Delsarte–Yudin and Cohn–Woo three-point bounds for 12 axes on ℝP⁵ with the Yukawa repulsion exp(−1.5r)/r

N = 12 undirected axes in ℝ⁶ act as classical particles. Two at an angle θ have the distance r = sin θ. The energy E sums exp(−1.5r)/r over all 66 pairs, and E₀ is its minimum.

Bounds are rounded outwards (lower ones down, upper ones up). The percentages that pairs and triples leave or close come from the printed bounds.

Write exp(−1.5r)/r as f(t), with t = cos²θ. The zonal polynomials of ℝP⁵ are P₁ = (6t − 1)/5, P₂ = (80t² − 48t + 3)/35, P₃ = (112t³ − 120t² + 30t − 1)/21, P₄ = (2304t⁴ − 3584t³ + 1680t² − 240t + 5)/165, … By the addition theorem, each structure factor S_k = 1 + (1/6) Σ_pairs P_k(t) is a sum of squares. For h = Σ c_k P_k,
E = 72 c₀ − 6 h(1) + Σ_pairs (f − h) + 6 Σ_(k≥1) c_k S_k,
so E₀ ≥ 72 c₀ − 6 h(1) if h ≤ f and c₁, c₂, … ≥ 0.

Where should h touch f? The uniform moments are ⟨t^j⟩ = 1/6, 1/16, … If S₁ to S_m vanished, a particle's 11 partners would have Σ t^j = 12⟨t^j⟩ − 1 = 1, −1/4, … up to j = m. Rule m, the Gauss or Radau quadrature for these sums, puts w partners at each root t of a polynomial. As f's derivatives are nonnegative, its Hermite interpolant there is an h ≤ f. Each has c_k ≥ 0, and proves E₀ ≥ 6 Σ w f. The last column is the rule's own 1 + Σ w P_(m+1)(t), which no real configuration can make negative. All entries are calculated from the unrounded t and w.
m | polynomial | t (w) | f(t) | lower bound | S_(m+1)
1 | 11t − 1 | 1/11 (11) | 0.2509 | 16.5620 | 0.78
At m = 2, the rule has a root outside (0, 1). Rule 1 has S₃ = 1.4, S₄ = 0.64, S₅ = 1.2, S₆ = 0.92, S₇ = 0.98, and nothing negative up to k = 12, so by duality those degrees add nothing.

The tangent at t = 0.1 is, to 6 decimals,
h = 0.254019 + 0.341942(t − 0.1)
= 0.219825 + 0.341942t
= 0.276816 + 0.284952 P₁.
Here f − h = (t − 0.1)² f⁽²⁾(ξ)/2 ≥ 0, h(1) = 0.56177 and E₀ ≥ 16.560.

Rule 1 needs equiangular axes with Σ_z (x·z)(z·y) = 2 x·y. Among the 10 triangles on a pair, positive minus negative products of cosines would number 0/√t = 0, so 5 would be positive. About one particle, each of its partners would see others at azimuthal cosines 0.232 (×5), −0.432 (×5), so (from the unrounded values) their structure factors on S⁴ would start 0, 0, 1.16, 0.64, 1.35, 1.52.

For three distinct particles x, y, z let u = x·y, v = x·z, p = y·z − uv and q = (1 − u²)(1 − v²). The zonal polynomials of the azimuths about x become Q₀ = 1, Q₁ = p, Q₂ = (5p² − q)/4, Q₃ = (7p³ − 3pq)/4, Q₄ = (21p⁴ − 14p²q + q²)/8, Q₅ = (33p⁵ − 30p³q + 5pq²)/8, … Averaged over triples, for i, j of the parity of k, M_k[i, j] = 10⟨u^i v^j Q_k⟩ + ⟨u^(i+j) (1 − u²)^k⟩ is positive semidefinite, by the same addition theorem, and the Gram determinant requires q ≥ p². A semidefinite program adds this up to total degree D, and interval arithmetic verifies its bound (D = 20 lost precision and is left out).
D | moments | nearest shells t (w) with w > 0.06, uncertified | lower bound | seconds
8 | 14 | 0.09 (11) | no gain | 0.3
12 | 33 | 0.09 (11) | no gain | 0.8
16 | 63 | 0.09 (11) | no gain | 1.5

The best of 1000 numerical descents has, numerically, the same distances around every particle. Its pairs lie at t = 0 (×6), 1/10 (×60), where f = 0.2231, 0.2540. Its verified energy gives 16.5620 ≤ E₀ ≤ 16.5800. Random positions average 20.341, so the correlation energy (the amount that the upper bound saves) is 3.761. Pairs alone leave 0.48% of the correlation energy. Triples close 0% of that at D = 8, 0% at D = 12 and 0% at D = 16, leaving 0.48%.